The form factor and mean inverse radius of an exciton in Haken's polaron potential, for l = 0

One particle moves in the 3D continuum with H = −½∇² + V, where V = −1/r − exp(−2r)/(6r) − exp(−4r)/(6r). Its lowest state with angular momentum l = 0 is ψ, with energy E₀. Enclose the form factor F = ⟨sin(qr)/(qr)⟩ at q = 1 and the mean inverse radius ⟨1/r⟩, using trial functions that are exp(−κr) times a polynomial of n terms. Bounds are rounded outwards. Widths are taken from the printed bounds; other table entries, intermediate steps and diagnostics use unrounded values.

The bound τ is rounded up, except where it multiplies another number. The table's energies E are rounded up too.

The exponentials are at most 1, so V ≥ −4/(3r), and the second l = 0 level is at least that Coulomb problem's, β = −2/9.

Take the radial trial function φ = (1 + r/50)g, with g = exp(−5r/4). Averages over the density g²r² are [rᵏ exp(−μr)] = (125/16)(k + 2)!/(5/2 + μ)^(k + 3). Hφ = hg, with h = 23/(100r) − 601/800 − r/64 + (−1/(6r) − 1/300) exp(−2r) + (−1/(6r) − 1/300) exp(−4r). The squared norm is 1 + 6/125 + 12/15625 = 16387/15625, while [(1 + r/50)h] ≈ −0.593181 and [h²] ≈ 0.343956. So E ≈ −0.56560, which before rounding leaves the variance σ² ≈ 0.0080609. By Temple and Eckart, φ's angle to ψ has tan θ ≤ τ = σ/(β − E) = 0.089783/0.34338 ≈ 0.2615.

Expanding ⟨ψ|A|φ⟩ about either state shows that their means differ by at most τ(Δ + Δ_ψ), where Δ and Δ_ψ are the standard deviations of A in φ and ψ. For A = sin(r)/(r), φ has ⟨A⟩ ≈ 0.7367 and ⟨A²⟩ ≈ 0.60228, so Δ = 0.2440. The gap limits ψ's spread: Aψ's excited part has the energy ½⟨A′²⟩, so Δ_ψ² ≤ ⟨A′²⟩/(2(β − E)) ≤ 0.6034², as |A′| ≤ 1/2. So ⟨A⟩ ≤ 0.7367 + 0.2615×(0.2440 + 0.6034) ≈ 0.9583, and likewise ⟨A⟩ ≥ 0.515.

For A = 1/r, φ has ⟨A⟩ = 80655/65548 ≈ 1.230 and ⟨A²⟩ = 396925/131096, so Δ = 1.230. For l = 0, the kinetic energy T obeys T/2 − 4/(3r) ≥ −16/9, so T ≤ 2(H + 16/9), and Hardy's 1/r² ≤ 8T gives Δ_ψ² ≤ 19.39 − ⟨A⟩² ≤ 4.359², with the lower bound found next. So ⟨A⟩ ≤ 1.230 + 0.2615×(1.230 + 4.359) ≈ 2.692. From below, A ≥ 0 is enough (Weinhold): ⟨A⟩ ≥ ⟨ψ|A|φ⟩²/1.230 ≥ (1.230 − 0.2615×1.230)²/(1.230(1 + τ²)) ≈ 0.6282.

Each row takes the round κ with the least τ, in a range set by a numerical estimate of ⟨r⟩, with round coefficients up to n = 2 and Ritz vectors beyond, all evaluated in exact rationals. The times leave out the search:
n | κ | ms | E | σ | τ | F in φ | in ψ | ⟨1/r⟩ in φ | in ψ
1 | 5/4 | 0.7 | −0.563868 | 0.0913 | 0.268 | 0.7432 | [0.517, 0.969] | 1.250 | [0.62, 2.76]
2 | 5/4 | 1 | −0.565597 | 0.0898 | 0.262 | 0.7367 | [0.515, 0.959] | 1.230 | [0.62, 2.70]
3 | 3/2 | 3 | −0.569840 | 0.0163 | 0.0470 | 0.6977 | [0.656, 0.739] | 1.144 | [1.03, 1.40]
4 | no smaller τ found | – | – | – | – | – | – | – | –
6 | 8/5 | 8 | −0.569952 | 0.00872 | 0.0251 | 0.6953 | [0.673, 0.718] | 1.142 | [1.08, 1.28]
8 | 7/4 | 19 | −0.569953 | 0.00193 | 0.00554 | 0.6953 | [0.6904, 0.7002] | 1.142 | [1.128, 1.172]
12 | 2 | 30 | −0.569953 | 9.89×10⁻⁵ | 0.000285 | 0.69530 | [0.69504, 0.69555] | 1.1416 | [1.1409, 1.1432]

The last intervals are 0.073% and 0.20% of their middles wide. Finite differences (uncertified) give F = 0.6953 and ⟨1/r⟩ = 1.142, and the rest of the spectrum from −0.132, so β keeps 79% of the gap. The worked φ's true tan θ is 0.081, against 0.27. For F, the true Δ_ψ is 0.275, against the last row's bound of 0.600.